Ground-state bootstrap of two coupled Kerr oscillators with one- and three-photon driving

Bosonic modes a and b have, with no cut-off on the number of quanta,
  H = a†²a² + a†a − 2(a† + a) + b†²b² − 2b†b − 0.25(b†³ + b³) + a†b†ab.
Bound its lowest eigenvalue E₀ on both sides.

Bounds, including derived ones, are rounded outwards (lower ones down, upper ones up). Widths, growth factors and percentages come from the printed numbers, and keep two significant digits.

H conserves b†b modulo 3. Means are taken in a ground state, averaged over all phase rotations that fix H and complex conjugation, so they are real. The equations of motion are
  [a, H] = 2a†a² + b†ab + a − 2
  [b, H] = a†ab + 2b†b² − 0.75b†² − 2b
Stationarity, ⟨[O, H]⟩ = 0, gives
  O = a: 2⟨a†a²⟩ + ⟨b†ab⟩ + ⟨a⟩ − 2 = 0
  O = a²: 4⟨a†a³⟩ + 2⟨b†a²b⟩ + 4⟨a²⟩ − 4⟨a⟩ = 0
  O = b³: 3⟨a†ab³⟩ + 6⟨b†b⁴⟩ − 2.25⟨b†²b²⟩ − 4.5⟨b†b⟩ − 1.5 = 0
No operator lowers the ground energy, so ⟨O†[H, O]⟩ ≥ 0:
  O = a: −2⟨a†²a²⟩ − ⟨a†b†ab⟩ − ⟨a†a⟩ + 2⟨a⟩ ≥ 0
  O = a†: 2⟨a†²a²⟩ + ⟨a†b†ab⟩ + 5⟨a†a⟩ + ⟨b†b⟩ − 2⟨a⟩ + 1 ≥ 0
  O = b: −⟨a†b†ab⟩ − 2⟨b†²b²⟩ + 0.75⟨b³⟩ + 2⟨b†b⟩ ≥ 0
  O = b†: ⟨a†b†ab⟩ + 2⟨b†²b²⟩ − 0.75⟨b³⟩ + ⟨a†a⟩ + 2⟨b†b⟩ − 2 ≥ 0
  O = a†a: 2⟨a⟩ ≥ 0
  O = a†b: ⟨a†²b†a²b⟩ − ⟨a†b†²ab²⟩ + 0.75⟨a†ab³⟩ + 5⟨a†b†ab⟩ − ⟨b†²b²⟩ − 2⟨b†ab⟩ + 0.75⟨b³⟩ + 3⟨b†b⟩ ≥ 0

For a short certificate, H equals −4.55 + Σ v†Gv, where the positive pivots of G's Gaussian elimination show that it is a sum of squares:
  v = (b†b, a†a, a, a†, 1), G = [0.67, 0.5, 0.24, −0.24, −1.43; 0.5, 1, 0.47, −0.47, −1.3; 0.24, 0.47, 2.34, 0, −2; −0.24, −0.47, 0, 0.26, 0.47; −1.43, −1.3, −2, 0.47, 4.1], pivots ≈ 0.67, 0.63, 2.1, 0.016, 0.061
    v†Gv = a†²a² + a†b†ab + 0.67b†²b² + a†a − 2.19b†b − 2(a† + a) + 4.36
  v = (b², b†), G = [0.33, −0.25; −0.25, 0.19], pivots ≈ 0.33, 6.1×10⁻⁴
    v†Gv = 0.33b†²b² − 0.25(b†³ + b³) + 0.19b†b + 0.19
So E₀ ≥ −4.55. With squares only, the optimum has ⟨(b†b − 1)(b†b − 2)⟩ = −0.11, which no whole number of quanta allows. Imposing the sign of such products, near the mean numbers that diagonalization gives for the Kerr modes and their total, closes 2.1% of its distance from the best upper bound found below.

By themselves, squares O†O with O above degree 2 add nothing, since their leading terms can't cancel. They count in the rows that impose both ⟨O†O⟩ ≥ 0 and ⟨O†[H, O]⟩ ≥ 0, which do not use the products. The table has the least and greatest ⟨H⟩ that the constraints allow, for all O up to a degree, from exactly checked semidefinite duals. The width between them is relative to 0.741, the best upper bound's gain over the best coherent state, whose energy is about −3.109.

constraints | free moments | lower | upper | width | seconds
squares only | 16 | −4.460 | none | — | 0.03
squares and such products | 16 | −4.447 | none | — | 0.05
both, degree 2 | 23 | −4.460 | −2.588 | 2.5 | 0.08
both, degree 3 | 51 | −3.864 | −3.539 | 0.44 | 0.2
both, degree 4 | 93 | −3.849919633 | −3.849869 | 6.8×10⁻⁵ | 2
both, degree 5 | 151 | −3.849919632 | −3.849919631 | 1.3×10⁻⁹ | 19

A trial state with 30 oscillator states a mode gives E₀ ≤ −3.849919631. With constraints left out at degree 4, and a looser tolerance that alone can cost up to 8×10⁻⁹, each bound's distance from the opposite end of the best interval, [−3.849919632, −3.849919631], grows by the factor in brackets:

restriction | lower | upper
O above degree 2 only annihilates | −3.872 (×1.1×10⁷) | −3.257 (×12000)
O above degree 2 has at most one creation operator | −3.85030 (×1.9×10⁵) | −3.607 (×4800)
no O above degree 2 mixes modes | −3.993 (×7.2×10⁷) | −2.835 (×20000)
⟨O†[H, O]⟩ ≥ 0 only to degree 3, stationarity kept | −3.849919662 (×16) | −3.837 (×260)
⟨O†O⟩ only to degree 3 | −3.85010 (×90000) | −3.729 (×2400)

With ⟨H⟩ at most the trial state's energy, the constraints bound other means, beside uncertified values.

mean of | certified at degree 4 | an optimum with squares only
a†a | [0.50179, 0.50180] | 0.35
b†b | [1.09294, 1.09295] | 1.88
a†²a² | [0.15390, 0.15391] | 0.075
a† + a | [1.39558, 1.39559] | 1.17
a†² + a² | [0.75233, 0.75234] | 0.54
a†b†ab | [0.53165, 0.53166] | 0.65

The best coherent state, rounded to a = 0.7 and b = 1.1, gives E₀ ≤ −3.098. On the Fock states |0, 1⟩, |0, 4⟩, |1, 1⟩, |1, 4⟩, |2, 1⟩,
  H = [−2, −0.5√6, −2, 0, 0; −0.5√6, 4, 0, −2, 0; −2, 0, 0, −0.5√6, −2√2; 0, −2, −0.5√6, 9, 0; 0, 0, −2√2, 0, 4],
and the vector (1, 0.18, 0.77, 0.1, 0.28) gives E₀ ≤ −3.774. The ratio ⟨a†²a²⟩/⟨a†a⟩² is in [0.6111, 0.6113], so the number distribution is narrower than Poisson's. The variance of a + a† is in [0.8082, 0.8083], below the vacuum's 1. The covariance of a†a and b†b is negative, in [−0.01680, −0.01676].